Lowest level of a quantum-well structure with 200 meV barriers

In this cross-section the outer rectangles reach to infinity. The inner columns are 6, 5 and 6 nm wide, and the inner rows, from the top, 6, 5 and 4 nm high.

  1    2    3    4    5
 [6]  [7]  [8]   9   10
 11  [12] [13] [14]  15
[16] [17]  18  [19]  20
 21   22   23   24   25

Brackets mark the well material, with V = 0 and effective mass m = 0.2. Elsewhere V = 200 meV and m = 0.22. Bound the lowest level E of −∇·c∇ + V in the plane, where c = (38.1/m) meV·nm², and its binding energy below the continuum of the quantum wells. Where is the coarse lower bound's slack?

Bounds, including those on the binding energy, are rounded outwards (lower ones down, upper ones up). Gaps and binding energies come from the printed bounds.

In meV and nm, c = 190.5 in the well and 173.2 outside. Motion along any one column or row costs at least that line's one-dimensional lowest level ε.

line | well widths | ε ≥
column 1, 6, 11, 16, 21 | 6 nm and 4 nm | 28.7
column 2, 7, 12, 17, 22 | 15 nm | 6.4
column 3, 8, 13, 18, 23 | 11 nm | 11
column 4, 9, 14, 19, 24 | 9 nm | 15.3
column 5, 10, 15, 20, 25 | no well | 200
row 1, 2, 3, 4, 5 | no well | 200
row 6, 7, 8, 9, 10 | unbounded | 0
row 11, 12, 13, 14, 15 | 17 nm | 5.1
row 16, 17, 18, 19, 20 | unbounded and 6 nm | 0
row 21, 22, 23, 24, 25 | no well | 200

The outermost lines put the continuum's edge between 28.7301 and 28.7302. With ε as the potential along the other axis, and the smaller c throughout, the adiabatic bound is E ≥ 13.3 by columns and 8.6 by rows. Hard walls around an 11×11 nm rectangle give E ≤ 190.5×2π²/121 ≤ 31.1, too high to show binding.

Hersch's method gives each shared border its own number p, and adds p∫ψ² over that border to the energy on one side and −p∫ψ² on the other, which changes nothing in total. Each rectangle then separates into intervals with these Robin coefficients at their ends (c∂ψ/∂n + pψ = 0), and E is at least the lowest rectangle's level. The table gives each interval's two coefficients and its ground state, with rounded constants and coordinates measured within the rectangle, and adds up the exact levels, each rounded down.

rectangle | x ends: ground state | y ends: ground state | level ≥
1 | (open, −24): exp(0.139x) | (−176, open): exp(−1.02y) | 200 − 3.4 − 178.9 = 17.7
2 | (24, 8): cos(0.163x − 0.70) | (−180, open): exp(−1.04y) | 200 + 4.6 − 187.1 = 17.5
3 | (−8, 168): sin(0.228(5−x) + 0.23) | (−182, open): exp(−1.05y) | 200 + 9.0 − 191.3 = 17.7
4 | (−168, 172): sinh(0.970(6−x) + 2.2) | (−56, open): exp(−0.323y) | 200 − 163.0 − 18.2 = 18.8
5 | (−172, open): exp(−0.993x) | (−42, open): exp(−0.243y) | 200 − 170.9 − 10.2 = 18.9
6 | (open, −40): exp(0.210x) | (106, 176): sin(0.364(6−y) + 0.38) | −8.4 + 25.2 = 16.8
7 | (40, 6): cos(0.175x − 0.87) | (6, 180): sin(0.242(6−y) + 0.25) | 5.8 + 11.1 = 16.9
8 | (−6, 150): sin(0.230(5−x) + 0.28) | (−10, 182): sin(0.184(6−y) + 0.19) | 10.0 + 6.4 = 16.4
9 | (−150, 24): cosh(0.866(6−x) + 0.16) | (−96, 56): cosh(0.555(6−y) + 0.67) | 200 − 130.0 − 53.3 = 16.7
10 | (−24, open): exp(−0.139x) | (−176, 42): cosh(1.02(6−y) + 0.24) | 200 − 3.4 − 178.9 = 17.7
11 | (open, −140): exp(0.808x) | (−92, −106): cosh(0.636y − 1.2) | 200 − 113.2 − 70.1 = 16.7
12 | (140, 14): sin(0.253x + 0.33) | (40, −6): cos(0.149y − 0.95) | 12.2 + 4.2 = 16.4
13 | (−14, 36): sin(0.0878(5−x) + 0.43) | (148, 10): sin(0.282y + 0.35) | 1.4 + 15.0 = 16.4
14 | (−36, 184): sinh(0.146(6−x) + 0.15) | (48, 96): sin(0.329(5−y) + 0.58) | −4.1 + 20.6 = 16.5
15 | (−184, open): exp(−1.06x) | (2, 176): sin(0.271(5−y) + 0.26) | 200 − 195.5 + 12.6 = 17.1
16 | (open, −70): exp(0.367x) | (174, 92): sin(0.472y + 0.48) | −25.8 + 42.5 = 16.7
17 | (70, 92): sin(0.311(6−x) + 0.57) | (184, −40): sinh(0.0832y + 0.086) | 18.4 − 1.4 = 17.0
18 | (−92, −78): cosh(0.565(5−x) − 1.1) | (92, −148): cosh(0.855y + 0.73) | 200 − 55.4 − 126.7 = 17.9
19 | (78, 184): sin(0.348(6−x) + 0.35) | (188, −48): sinh(0.183y + 0.19) | 23.1 − 6.4 = 16.7
20 | (−184, open): exp(−1.06x) | (134, −2): sin(0.292y + 0.36) | 200 − 195.5 + 14.8 = 19.3
21 | (open, −36): exp(0.208x) | (open, −174): exp(1.00y) | 200 − 7.5 − 174.9 = 17.6
22 | (36, 150): sin(0.305(6−x) + 0.34) | (open, −184): exp(1.06y) | 200 + 16.1 − 195.5 = 20.6
23 | (−150, −146): cosh(0.879(5−x) − 1.9) | (open, −92): exp(0.531y) | 200 − 133.8 − 48.9 = 17.3
24 | (146, 116): sin(0.370x + 0.41) | (open, −188): exp(1.09y) | 200 + 23.7 − 204.1 = 19.6
25 | (−116, open): exp(−0.670x) | (open, −134): exp(0.774y) | 200 − 77.7 − 103.7 = 18.6

Hence E ≥ 16.4, set by rectangles 8, 12 and 13. Subdividing tightens this. Each row below uses the optimal p on its grid for the lower bound, and Rayleigh–Ritz with piecewise biquadratic functions for the upper one. Those end in exponential tails.

parts per inner side | per open side | numbers p | lower | upper | gap/binding | time
1 | 1 | 40 | 16.70 | 18.32 | 14% | 10 ms
2 | 2 | 180 | 17.12 | 17.56 | 3.9% | 30 ms
4 | 4 | 760 | 17.35 | 17.48 | 1.2% | 90 ms
8 | 8 | 3120 | 17.432 | 17.462 | 0.27% | 0.4 s
16 | 17 | 13284 | 17.4532 | 17.4605 | 0.065% | 2.8 s

It binds by 11.2696 to 11.2770 meV (the table divides by the first), where the adiabatic bound allows 15.5 and the certificate 12.4.

With undivided rectangles, the best p makes all 25 levels equal, and their Lagrange multipliers act as probabilities. On the best trial state the 25 inequalities have a total slack of 17.4605 − 16.70 ≈ 0.76. The shares, uncertified, are:

rectangle | multiplier | trial probability | slack
7 | 26.4% | 28.1% | 11.0%
12 | 25.0% | 25.7% | 13.2%
13 | 17.9% | 17.4% | 12.8%
8 | 15.3% | 16.1% | 5.3%
6 | 5.1% | 4.2% | 8.0%
17 | 4.0% | 3.5% | 9.3%
14 | 3.5% | 2.6% | 10.3%
11 | 0.4% | 0.5% | 11.5%
19 | 0.8% | 0.4% | 2.4%
18 | 0.4% | 0.4% | 6.1%
16 | 0.5% | 0.3% | 2.0%
9 | 0.2% | 0.3% | 7.7%
the other 13 together | 0.5% | 0.5% | 0.4%